Ground-state phase diagram of the Ising model on the checkerboard lattice

The infinite checkerboard lattice consists of the integer points (x, y) with x + y odd, with metric R² = x² + y². Only symmetries that also keep the grid of points with x and y both even count. Each site has a spin σ = ±1, and H = Σ J σᵢσⱼ + Σ Y σᵢσⱼσₖσₗ, counting each pair once, with couplings labelled by symmetry class. Y acts on every image of the square (0,−1), (−1,0), (1,0), (0,1) (1/2 per site).

class | R² | example | pairs per site
1 | 2 | (1,0) to (0,1) | 2
2 | 4 | (−1,0) to (1,0) | 1
3 | 8 | (−1,0) to (1,2) | 2

Bound the ground-state energy per site, E₀, for all real J₁, J₂, J₃ and Y.

With spatial averages C = ⟨σᵢσⱼ⟩ and U = ⟨σᵢσⱼσₖσₗ⟩, the energy per site is E = 2J₁C₁ + J₂C₂ + 2J₃C₃ + (1/2)YU. An inequality that holds in every state of a small cluster can be averaged over all the cluster's symmetry images. That makes it a linear constraint on these moments in any configuration, periodic or not. Below, a, b, c, … are the values on a cluster's sites, in order, and brackets give the classes of their pairs.

On the straight row a (0,−1), b (1,0), c (2,1) [ab, bc in class 1; ac in 3], ⟨(a−b+c)²⟩ = 3 − 4C₁ + 2C₃ ≥ 1, as the sum is odd, so L₁ = 1 − 2C₁ + C₃ ≥ 0.
On the sites of L₁, (a+b+c)² ≥ 1 gives L₂ = 1 + 2C₁ + C₃ ≥ 0.
On the square a (0,−1), b (−1,0), c (1,0), d (0,1), add these lines, whose means follow the arrows:
  −(ad + bc) → −2C₂
  abcd → U
Over 2⁴ states the least sum is −1, so L₃ = 1 − 2C₂ + U ≥ 0.
On the square a (0,−1), b (−1,0), c (1,0), d (0,1) [ab, ac, bd, cd in 1; ad, bc in 2; abcd in U], ⟨(1−a)(1+b)(1+c)(1−d) + (1+a)(1−b)(1−c)(1+d)⟩ = 2 − 8C₁ + 4C₂ + 2U, so L₄ = 1 − 4C₁ + 2C₂ + U ≥ 0.
On the sites of L₄, ⟨(1−a)(1−b)(1−c)(1−d) + (1+a)(1+b)(1+c)(1+d)⟩ = 2 + 8C₁ + 4C₂ + 2U, so L₅ = 1 + 4C₁ + 2C₂ + U ≥ 0.

These, with the obvious 1 − C₃ ≥ 0 and 1 − U ≥ 0, enclose a polytope with 7 vertices. As E is linear, its least value at a vertex bounds E₀ from below.

vertex | k with Lₖ = 0 | C₁ | C₂ | C₃ | U | E
I | 1, 3, 4 | 1 | 1 | 1 | 1 | (4J₁ + 2J₂ + 4J₃ + Y)/2
II | 2, 3, 5 | −1 | 1 | 1 | 1 | (2J₂ + 4J₃ + Y − 4J₁)/2
III | 3, 4, 5 | 0 | 0 | 1 | −1 | (4J₃ − Y)/2
IV | 1, 2, 3, 4, 5 | 0 | 0 | −1 | −1 | (−4J₃ − Y)/2
V | 4, 5 | 0 | −1 | 1 | 1 | (4J₃ + Y − 2J₂)/2
VI | 1, 2, 3 | 0 | 1 | −1 | 1 | (2J₂ − 4J₃ + Y)/2
VII | 1, 2, 4, 5 | 0 | −1 | −1 | 1 | (Y − 2J₂ − 4J₃)/2

Periodic structures realize these:
I: σ = +1 everywhere.
II: σ = −1 only where x ≡ 1 mod 2 (2-site cell).
III: σ = −1 only at (1,0), with periods (2,2), (2,−2) (4-site √2×√2 cell).
IV: σ = −1 only where y ≡ 0, 3 mod 4 (4-site cell).
V: σ = −1 only where x − y ≡ 1 mod 4 (4-site √2×√2 cell).
VI: σ = −1 only at (1,0), (3,0), (0,1), (0,3), with periods (4,0), (0,4) (8-site 2×2 cell).
VII: σ = −1 only at (1,0), (0,1), (2,1), (1,2), with periods (4,0), (0,4) (8-site 2×2 cell).

As all 7 are realized, the bound is always exact. A realized vertex is a ground state wherever no adjacent vertex (in brackets) is lower, for example:
V: J₁ + J₂ ≥ 0 (I), J₂ ≥ J₁ (II), J₂ ≥ Y (III), J₃ ≤ 0 (VII).
VI: J₁ + 2J₃ ≥ 0 (I), 2J₃ ≥ J₁ (II), J₂ + Y ≤ 0 (IV), J₂ ≤ 0 (VII).
VII: J₁ + J₂ + 2J₃ ≥ 0 (I), J₂ + 2J₃ ≥ J₁ (II), J₂ ≥ Y (IV), J₃ ≥ 0 (V), J₂ ≥ 0 (VI).

The last table starts from the box in which each moment has its own range, and admits the Lₖ by cluster size. It counts the region's vertices and those that a structure realizes. The searches whose results were kept took 0.4 s.

inequalities | vertices | realized | relative volume
none | 16 | 2 | 8.00
up to 3 sites | 12 | 4 | 4.00
up to 4 sites | 7 | 7 | 1.00